Making a bootstrap see the offset charge of a Cooper-pair box with Josephson energy −cos φ − 0.5 cos 2φ + 2 cos 3φ

An island has H = 4(n − g)² + V in units of e²/2C, with V = −cos φ − 0.5 cos 2φ + 2 cos 3φ and offset charge g = 0.25. The phase has period 2π, and n = −i d/dφ counts Cooper pairs, with no cut-off. Bound the ground energy E₀.

Bounds, including those on the charging energy, ε and the shift, are rounded outwards (lower ones down, upper ones up). Gaps and percentages come from the printed numbers.

The charging energy is 4n² − 2n + 0.25. With u = exp(iφ), n − g has the same commutators as n, so squares alone can't prove more than the ground energy at g = 0. But charges are integers, which makes P = n(n − 1) nonnegative.

Subtracting
  1.3n(n − 1)
leaves the charging energy 2.7n² − 0.7n + 0.25, which is at least 0.2046 for all real n. Its offset can only raise the energy, so E₀ ≥ 0.2046 + min ε, where ε is the local energy of any exp F under 2.7n² + V. Take
  F = 0.29 cos φ + 0.01 cos 2φ − 0.07 cos 3φ
  ∂F = −0.29 sin φ − 0.02 sin 2φ + 0.21 sin 3φ
  ε = −0.17361 − 0.22132 cos φ − 0.114035 cos 2φ + 0.31466 cos 3φ − 0.16389 cos 4φ − 0.01134 cos 5φ + 0.059535 cos 6φ
A sum of squares proves ε ≥ −0.48, so E₀ ≥ −0.2754. On the charge states −1, 0, 1, 3,
  H = [6.25, −0.5, −0.25, 0; −0.5, 0.25, −0.5, 1; −0.25, −0.5, 2.25, −0.25; 0, 1, −0.25, 30.25],
and the vector (0.09, 1, 0.23, −0.03) gives E₀ ≤ 0.057.

Level L imposes ⟨O†O⟩ ≥ 0 on products of up to L of V's exponentials, or up to L − 1 and one charge, and ⟨O†PO⟩ ≥ 0 on products of up to L − 1. The duals are checked exactly. The gap is the distance to the best upper bound, relative to the shift E₀(g) − E₀(0) ≈ 0.212.

L | free moments | lower bound without P | with P | gap | seconds
1 | 11 | −0.31 | −0.21 | 1.1 | 0.01
2 | 29 | −0.1837 | 0.0264 | 0.0098 | 0.04
3 | 47 | −0.1832972 | 0.0284665 | 3.6×10⁻⁵ | 0.1
4 | 65 | −0.18329684 | 0.02847411 | 1.4×10⁻⁷ | 0.4

A trial state with |n| ≤ 30 gives E₀ ≤ 0.02847414. At g = 0, the last bound without P and a similar trial state put E₀(0) in [−0.18329684, −0.18329683], so the shift lies in [0.21177094, 0.21177098]. At level 2 the heaviest term with P is about 2.0 O†PO, with O ≈ 1 + 0.1u − 0.1u⁻¹, rounded to tenths and without any smaller terms.

kept at level 2 (selected cases) | lower bound | part of the full gain
no P | −0.1837 | 0%
only ⟨P⟩ ≥ 0 | −0.0582 | 59.7%
everything | 0.0264 | 100%

The last optimum without P has ⟨n⟩ = g and ⟨n(n − 1)⟩ = −0.14, which no integer charge allows.

As the offset varies:

g | E₀, from level 2 and a trial state
0.1 | [−0.14911, −0.14832]
0.2 | [−0.0471, −0.0456]
0.3 | [0.1114, 0.1148]
0.4 | [0.289, 0.300]
0.5 | [0.386, 0.401]